Free energy of equilibrium polymers with rings on the square lattice

Each edge of the infinite square lattice is empty (0) or carries a bond (1). A vertex has Boltzmann weight 1 with no bond; 3 with one bond; 2 with two bonds in line or two bonds at a right angle; and is otherwise forbidden. Bound κ = lim Z^(1/N), where Z sums these weights on a rectangle of N vertices, with the outgoing edges free. The free energy per vertex is −kT ln κ.

Bounds are rounded outwards (lower ones down, upper ones up). Gaps and percentages come from the printed numbers.

Let λₙ and μₙ be the growth factors of Z per row on an open strip and on a cylinder, with rows of n vertices. Building Z column by column instead uses a matrix S that is symmetric, because the weights are mirror symmetric. Rayleigh's principle for S, with half of a strip as trial vector, gives κ^(n−m) ≥ λₙ/λₘ for even m < n, and tr Sⁿ gives κⁿ ≤ μₙ for even n (Calkin–Wilf).

Each growth factor is the top eigenvalue of a transfer matrix T, in which a row stands for the n edges that lead to the next. Rows equivalent under spatial symmetry form one class. Entry (i, j) sums the weights of all rows of class j that can follow one of class i. Rows that are forbidden, or that nothing can follow, are left out.

With no vertices a row is one free edge, so λ₀ = 2.
Strip of 1, on 0, 1: T = [9 7; 7 2], so λ₁ = (11 + 7√5)/2 ≈ 13.326.
Strip of 2, on 00, 01, 11: T = [41 60 29; 30 37 10; 29 20 4] has the characteristic factor x³ − 82x² − 1012x + 5649, so λ₂ ≈ 92.301.
Cylinder of 2, joined both ways round, on 00, 01, 11: T = [23 30 17; 15 19 6; 17 12 4] has the characteristic factor x³ − 46x² − 206x + 1079, so μ₂ ≈ 49.708.
Strip of 3, on 000, 001, 010, 011, 101, 111: T = [186 278 128 252 93 115; 139 131 126 159 22 38; 128 252 32 80 115 50; 126 159 40 66 38 20; 93 44 115 76 4 12; 115 76 50 40 12 8] maps (46, 29, 29, 22, 17, 16) to (29295, 18327, 18639, 13985, 10821, 10156), so 18327/29 ≤ λ₃ ≤ 18639/29. Numerically, λ₃ ≈ 636.05.
Cylinder of 3, on 000, 001, 011, 111: T = [90 198 171 63; 66 134 99 26; 57 99 56 12; 63 78 36 8] maps (17, 11, 8, 7) to (5517, 3570, 2590, 2273), so 2590/8 ≤ μ₃ ≤ 2273/7. Numerically, μ₃ ≈ 324.38.
Strip of 4, on 0000, 0001, 0010, 0011, 0101, 0110, 0111, 1001, 1011, 1111: T = [845 1254 1188 1162 788 548 996 482 798 461; 627 652 975 601 491 498 625 136 240 154; 594 975 700 688 586 176 372 399 571 190; 581 601 688 537 274 220 278 142 198 76; 394 491 586 274 477 152 238 98 174 60; 548 996 352 440 304 64 160 461 380 100; 498 625 372 278 238 80 132 154 136 40; 482 272 798 284 196 461 308 40 72 52; 399 240 571 198 174 190 136 36 60 24; 461 308 380 152 120 100 80 52 48 16] maps (43, 27, 27, 20, 16, 21, 15, 17, 12, 11) to (187406, 117485, 118904, 89326, 70309, 90865, 66051, 74849, 53424, 48295), so 90865/21 ≤ λ₄ ≤ 89326/20. Numerically, λ₄ ≈ 4386.2.
Cylinder of 4, on 0000, 0001, 0011, 0101, 0111, 1111: T = [431 1212 1160 338 924 257; 303 823 654 261 487 102; 290 654 509 124 276 52; 169 522 248 261 228 36; 231 487 276 114 148 24; 257 408 208 72 96 16] maps (20, 13, 10, 7, 7, 6) to (46352, 29147, 22504, 16285, 15689, 13796), so 15689/7 ≤ μ₄ ≤ 16285/7. Numerically, μ₄ ≈ 2266.8.

Each eigenvalue lies between a Rayleigh quotient and the largest ratio (Tv)ᵢ/vᵢ of a positive vector (Collatz–Wielandt), and what follows uses those enclosures unrounded, or the exact values. The table skips some odd n, takes the best m, and gives the least gap so far in ln κ over the estimated entropy, Δ ≈ 1.06 per vertex.
n | m | κ ≥ | κ ≤ | gap/Δ | time
1 | 0 | 6.6631 | – | – | <0.01 s
2 | 0 | 6.7934 | 7.0504 | 3.5% | <0.01 s
3 | 2 | 6.8909 | – | 2.2% | <0.01 s
4 | 2 | 6.8935 | 6.9001 | 0.090% | <0.01 s
5 | 4 | 6.8953 | – | 0.066% | <0.01 s
6 | 4 | 6.89541 | 6.89567 | 0.0036% | <0.01 s
8 | 6 | 6.895449 | 6.895463 | 0.00019% | <0.01 s
10 | 8 | 6.89545005 | 6.89545090 | 1.2×10⁻⁵% | <0.01 s
12 | 10 | 6.895450068 | 6.895450127 | 8.1×10⁻⁷% | 0.03 s

Parity matters here: λ₂/λ₁ = 6.926 exceeds κ and μ₃^(1/3) = 6.871 is below κ. In ln κ, the row n = 4 lies 0.027% of Δ below the best lower bound and 0.064% above the best upper one, whereas the naive λ₄^(1/4) = 8.138 lies 16% above the upper.

Altogether 1.9308617836 ≤ ln κ ≤ 1.9308617923. Averaging each vertex weight independently, like Pauling, gives κ ≈ 4 × 25/16 = 6.2500, whose logarithm lies 9.3% of Δ below the lower bound.